Second-order perturbation theory made rigorous: a lower bound on the ³P energy of Cl¹³⁺

In Cl¹³⁺, N = 4 electrons move around a fixed nucleus of charge Z = 17. In atomic units their nonrelativistic Hamiltonian is H = Σ h_i + Σ 1/r_ij, with h = −½∇² − Z/r and the second sum over the 6 pairs. We bound E, the lowest energy with total spin S = 1, orbital angular momentum L = 1 and even parity, in the continuum and not just in a basis set. H conserves those and the z components of S and L, so we fix them all. States and levels of H always mean those of this sector. Working is shown rounded, but the final bounds have been verified in interval arithmetic from the exact integrals. Bounds on E are rounded outwards, and the windows between them come from the printed numbers. Some other working uses unrounded values, so its last digits may not match, and a number printed as zero may only be small.

Shells and pairs
The levels of h are −Z²/2n², which is −144.5 for the K shell (1s) and −36.125 for the L shell (2s and 2p). Call everything orthogonal to them external, or X. There h ≥ −Z²/18 = −16.06. The lowest occupation of the shells is K²L², with a one-electron energy of −(5/4)Z² = −361.25. Its only ³P term comes from the configuration 1s² 2p². Call it Φ. Here are the hydrogenic pair states ψ, with the mean number of pairs that Φ has in each. The last column is the squared norm of the part of ψ/r₁₂ in which both electrons are external.
pair | number | ⟨r₁₂⟩ | ⟨1/r₁₂⟩ | both external
1s² ¹S | 1 | 0.1287 | 10.62 | 55.4
1s2s ¹S | 0 | 0.3630 | 3.941 | –
1s2s ³S | 0 | 0.3683 | 3.195 | –
1s2p ¹P° | 1 | 0.3005 | 4.418 | 5.46
1s2p ³P° | 3 | 0.3166 | 3.837 | 1.27
2p² ³P | 1 | 0.4246 | 2.789 | 1.04

The upper bound
Summed over the pairs, the repulsion is 10.62 + 4.418 + 3·3.837 + 2.789 = 29.34, so the hydrogenic state has the energy −331.91. With Z − q in place of Z in its orbitals, it has −(5/4)(Z² − q²) + 1.726(Z − q). That is least at q = 0.690, and gives E ≤ −332.50. Hydrogenic orbitals with the separate charges 16.6 for 1s and 15 for 2p give E ≤ −333.01.

Floors under the other states
Bazley's inequality says that 1/r₁₂ ≥ Π(Π r₁₂ Π)⁻¹Π for any projector Π on pair states. For each pair we may choose Π according to where the other electrons are, since that commutes with everything that acts on the pair. Take Π to project on the KK, KL or LL pair states, whichever makes the number of K electrons 2. The resulting Hamiltonian conserves the occupation of the shells. With two K electrons, each pair within the K and L shells keeps a repulsion of 1/⟨r₁₂⟩. All other pairs keep nothing.

In K²LX, the K and L electrons must have spin 1/2. Of such terms, 1s² 2s ²S keeps the least repulsion, 7.771 + (1/2)·2.755 + (3/2)·2.715 = 13.22. In the same way, each other occupation that occurs in the sector has a floor under its energy.
occupation | one-electron energy ≥ | lowest term | repulsion kept | floor
K²LX | −341.18 | 1s² 2s ²S | 13.22 | −327.96
K²X² | −321.11 | 1s² ¹S | 7.77 | −313.34
KL³ | −252.88 | – | 0 | −252.88
KL²X | −232.81 | – | 0 | −232.81
KLX² | −212.74 | – | 0 | −212.74
L⁴ | −144.50 | – | 0 | −144.50
L³X | −124.43 | – | 0 | −124.43
L²X² | −104.36 | – | 0 | −104.36
Of the remaining occupations that symmetry doesn't rule out, KX³ has the lowest floor, −192.67.
Φ itself keeps a repulsion of 22.93, for an energy of −338.32. So far, then, E ≥ −338.32.

Treating Φ exactly
We needn't give up any repulsion in Φ. Let μ = ⟨Φ|H|Φ⟩ = −331.91, and let R = (H − μ)Φ be the residual. Divide the states orthogonal to Φ into parts, such that H is at least the operator that equals μ + g_c on part c, and let w_c be the squared norm of R in that part. For a state aΦ + Σ χ_c, completing the square in each χ_c gives
⟨H − μ + x⟩ ≥ x|a|² + Σ [2 Re(a⟨χ_c|R⟩) + (x + g_c)|χ_c|²] ≥ [x − Σ w_c/(x + g_c)]|a|².
So E ≥ μ − x whenever every x + g_c is positive and x ≥ Σ w_c/(x + g_c). This is the Feshbach–Schur, or Löwdin, bound. Each gap g_c is a floor less μ.

Since Φ is an eigenstate of Σ h_i, R is just the part of (Σ 1/r_ij)Φ that is orthogonal to Φ. Its weight in KLX² is 5.46 + 3·1.27 = 9.26. Its weight in K²LX can be estimated from the spherical mean Y(r) of the potential that an outer electron feels from the others. The external part of Y times its orbital has a squared norm of ⟨Y²⟩ less the part within K and L, which is 150.1 − 128.7 = 21.4 for 2p. That adds up to 42.8 over the outer electrons, and with exchange and the other moves it is 33.3. Its whole squared norm is the variance σ² = 132, and the lowest gap is g = 3.95. Temple's inequality would give x = σ²/g = 33.5. Our inequality with a single part needs x(x + 3.95) = 132, or x = 9.70. But not all of R lies at the lowest floor. With one part for each occupation, x = 4.59:
part | weight w | gap g | w/(x + g)
K²LX | 33.3 | 3.95 | 3.90
K²X² | 1.04 | 18.57 | 0.05
KL³ | 8.43 | 79.03 | 0.10
KL²X | 21.8 | 99.10 | 0.21
KLX² | 9.26 | 119.2 | 0.07
L⁴ | 0.223 | 187.4 | 0.00
L³X | 2.88 | 207.5 | 0.01
L²X² | 55.4 | 227.5 | 0.24

Step 1
We can divide a part further by the hydrogenic shell n of its external electrons, counting the continuum as n = ∞. Beyond shell n, each has h ≥ −Z²/2(n + 1)². At each step we try separating the next shell wherever we can, as far as n = 4 for one external electron and n = 3 for two.

The Hamiltonian H′ behind the floors discards D = H − H′ ≥ 0, whose mean in Φ is Δ = 29.34 − 22.93 = 6.41. With P = |Φ⟩⟨Φ|, our bound amounts to dropping (1 − P)D(1 − P). If we drop (1 − τP)D(1 − τP) instead, R is multiplied by τ, and Φ loses (1 − τ)²Δ. Writing s = Σ w_c/(x + g_c), the condition becomes x ≥ (1 − τ)²Δ + τ²s, which at the best τ is x ≥ sΔ/(s + Δ).

Of the six divisions that we try, we list the best two.
try | x falls by
separate n = 3 in K²LX | 0.98
separate n = 3 in L²X² | 0.01
use the discarded repulsion | 1.62
So we use the discarded repulsion. Then x = 2.96, with s = 5.51.

Step 2
Of the six divisions that we try, we list the best three.
try | x falls by
separate n = 3 in K²LX | 0.50
separate n = 3 in K²X² | 0.00
separate n = 3 in L²X² | 0.00
So we separate n = 3 in K²LX. Then x = 2.46, with:
part | weight w | gap g | w/(x + g)
K²LX with n = 3 for X | 9.93 | 3.95 | 1.55
K²LX with n ≥ 4 for X | 23.4 | 10.97 | 1.74

Step 3
The floors don't need any repulsion in Φ. So where Π would put a pair's electron back in the L shell to make K²L², we can instead project on pairs with that electron in shell n = 3. The largest eigenvalue of r₁₂ is under 13.62/Z with a K partner and 16.81/Z with an L partner, so that shell's floor in K²LX rises by 17(2/13.62 + 1/16.81) = 3.51. But Φ then keeps only its KK repulsion, so Δ grows to 21.57.

Of the six divisions that we try, we list the best three.
try | x falls by
separate n = 4 in K²LX | 0.10
separate n = 3 in K²X² | 0.00
separate n = 3 in L²X² | 0.00
let the n = 3 electron of K²LX feel the repulsion | −0.43
So we separate n = 4 in K²LX. Then x = 2.36, with:
part | weight w | gap g | w/(x + g)
K²LX with n = 4 for X | 2.93 | 10.97 | 0.22
K²LX with n ≥ 5 for X | 20.4 | 14.22 | 1.23

Step 4
try | x falls by
separate n = 3 in K²X² | 0.01
separate n = 3 in KL²X | 0.00
separate n = 3 in KLX² | 0.00
separate n = 3 in L³X | 0.00
separate n = 3 in L²X² | 0.00
let the n = 3 electron of K²LX feel the repulsion | −0.35
We keep a try only if it lowers x by at least 1.2%, before rounding. Here none does, so we stop.

The proof
Take x = 2.36. The lowest gap of any state is 3.95, so every x + g_c is positive, and Σ w_c/(x + g_c) = 9.9337/6.3069 + 2.9288/13.331 + 20.422/16.582 + 1.0425/20.926 + 8.4305/81.391 + 21.816/101.46 + 9.2567/121.53 + 0.22343/189.77 + 2.8774/209.84 + 55.368/229.90 = 3.727. With Δ = 6.413, that makes sΔ/(s + Δ) = 2.357 ≤ x. So E ≥ μ − 2.36, with μ ≥ −331.91.

Result
−334.27 ≤ E ≤ −333.01. The window of 1.26 is 4.3% of the hydrogenic state's repulsion, where Bazley's inequality alone left 5.31. For comparison, we try the hydrogenic states of four other terms, each at its best q. Only 1s² 2s² with 1s² 2p² ¹S comes out below our window. It has a repulsion of 1.559Z, so with q = 0.624 its energy is at most −335.22. That proves that the lowest ³P state lies at least 0.95 above the lowest ¹S state.